Where the heavier nuclei go in HeH₅⁶⁺ as a piece of the triangular lattice

Sites 1–6 are fixed in the xy plane at (0,1), (1,2), (3,0), (3,2), (4,1) and (5,2), with x in units of 0.7 and y in units of 0.7√3. Arrangement I has He on 1; II has He on 2; III has He on 3; IV has He on 4; V has He on 5; VI has He on 6. The other sites hold protons. An electron in ℝ³ has H = −½Δ − Σ Zᵢ/rᵢ in atomic units, Zᵢ being the 6 charges and rᵢ its distances to them. How do I, II, III, IV, V and VI rank by the ground energy E, and by E + U with the nuclear repulsion U?

Bounds are rounded outwards (lower ones down, upper ones up). Differences and the percentage come from the printed bounds.

First, each one's point group, its repulsion, and the upper bound from an atomic orbital exp(−Zᵢrᵢ) on the best site:
I (Cs): U = 7/1.4 + 6/√5.88 + 5/2.8 + 2/√13.72 is in [9.80002, 9.80003]. Site 1 feels the potential 1/1.4 + 2/2.42 + 1/2.8 + 1/3.70 ≈ 2.17, and gives E ≤ −4.15.
II (Cs): U = 8/1.4 + 5/√5.88 + 6/2.8 + 1/√13.72 is in [10.18908, 10.18909]. Site 2 feels the potential 2/1.4 + 1/2.42 + 2/2.8 ≈ 2.56, and gives E ≤ −4.53.
III (Cs): U = 7/1.4 + 6/√5.88 + 6/2.8 + 1/√13.72 is in [9.88719, 9.88720]. Site 3 feels the potential 1/1.4 + 2/2.42 + 2/2.8 ≈ 2.26, and gives E ≤ −4.24.
IV (Cs): U = 9/1.4 + 6/√5.88 + 4/2.8 + 1/√13.72 is in [10.60147, 10.60148]. Site 4 feels the potential 3/1.4 + 2/2.42 ≈ 2.97, and gives E ≤ −4.93.
V (Cs): U = 9/1.4 + 5/√5.88 + 5/2.8 + 1/√13.72 is in [10.54622, 10.54623]. Site 5 feels the potential 3/1.4 + 1/2.42 + 1/2.8 ≈ 2.91, and gives E ≤ −4.88.
VI (Cs): U = 8/1.4 + 4/√5.88 + 6/2.8 + 2/√13.72 is in [10.04666, 10.04667]. Site 6 feels the potential 2/1.4 + 2/2.8 + 1/3.70 ≈ 2.41, and gives E ≤ −4.39.

By Lieb's monotonicity theorem, E can't fall if none of the 15 distances shrinks. No matching of equal nuclei does that for any two of I, II, III, IV, V and VI.

Write E = −k²/2. Relative to −½Δ + k²/2, each k/rᵢ has the eigenvalue 1/n on the nth shell of Sturmians (hydrogen orbitals with exponent k) about its site. Raising these to 1/(N+1) past shell N can only strengthen the attraction, and dropping them only weaken it, so finite matrices enclose E (Birman–Schwinger). The table has these enclosures, and how many of the 15 pairs they order.
N | I | II | III | IV | V | VI | by E | by E+U | time
2 | [−6.75, −2.75] | [−6.78, −2.98] | [−6.75, −2.80] | [−6.80, −3.25] | [−6.80, −3.24] | [−6.78, −3.07] | 0 | 0 | 80 ms
4 | [−4.83, −3.84] | [−5.05, −4.14] | [−4.85, −3.97] | [−5.30, −4.50] | [−5.28, −4.44] | [−5.07, −4.07] | 0 | 0 | 0.1 s
6 | [−4.47, −4.15] | [−4.78, −4.51] | [−4.55, −4.30] | [−5.11, −4.89] | [−5.07, −4.83] | [−4.76, −4.45] | 9 | 0 | 0.3 s
8 | [−4.39, −4.24] | [−4.72, −4.59] | [−4.49, −4.37] | [−5.061, −4.971] | [−5.018, −4.918] | [−4.69, −4.56] | 12 | 4 | 1.4 s
10 | [−4.354, −4.279] | [−4.693, −4.629] | [−4.462, −4.402] | [−5.046, −4.996] | [−5.001, −4.946] | [−4.664, −4.596] | 13 | 8 | 5.3 s

N = 10 leaves open II/VI, IV/V in E, and I/II, I/III, I/VI, II/IV, II/V, III/VI, IV/V in E + U. The ground state is invariant under its point group, and the same shells give a floor ρ under the second invariant level. So an invariant Gaussian trial function with variance σ² has Temple's E ≥ ⟨H⟩ − σ²/(ρ − ⟨H⟩).
I: 492 functions (15 s) give E ≤ ⟨H⟩ ≤ −4.323245 and σ² ≤ 0.000204; with ρ = −3.86, E(I) ≥ −4.323245 − 0.000204/0.463245 ≥ −4.32369.
II: 492 functions (15 s) give E ≤ ⟨H⟩ ≤ −4.667962 and σ² ≤ 0.000153; with ρ = −3.86, E(II) ≥ −4.667962 − 0.000153/0.807962 ≥ −4.66816.
III: 492 functions (16 s) give E ≤ ⟨H⟩ ≤ −4.437648 and σ² ≤ 0.000174; with ρ = −3.82, E(III) ≥ −4.437648 − 0.000174/0.617648 ≥ −4.43793.
IV: 492 functions (15 s) give E ≤ ⟨H⟩ ≤ −5.026403 and σ² ≤ 0.000173; with ρ = −3.62, E(IV) ≥ −5.026403 − 0.000173/1.406403 ≥ −5.02653.
V: 492 functions (15 s) give E ≤ ⟨H⟩ ≤ −4.979927 and σ² ≤ 0.000180; with ρ = −3.68, E(V) ≥ −4.979927 − 0.000180/1.299927 ≥ −4.98007.
VI: 492 functions (16 s) give E ≤ ⟨H⟩ ≤ −4.637213 and σ² ≤ 0.000145; with ρ = −3.72, E(VI) ≥ −4.637213 − 0.000145/0.917213 ≥ −4.63738.

With the best bounds above, the differences in E are V − IV in [0.04633, 0.04661], II − V in [0.31176, 0.31211], VI − II in [0.03058, 0.03095], III − VI in [0.19928, 0.19974] and I − III in [0.11395, 0.11469]. So IV < V < II < VI < III < I. The widest enclosure is 0.063% of the least difference between IV and I, 0.702713. The differences in E + U are III − VI in [0.03980, 0.04028], I − III in [0.02677, 0.02753], II − I in [0.04413, 0.04480], V − II in [0.04502, 0.04539] and IV − V in [0.00863, 0.00893]. So VI < III < I < II < V < IV. III beats I, VI beats I and VI beats III in spite of more repulsion.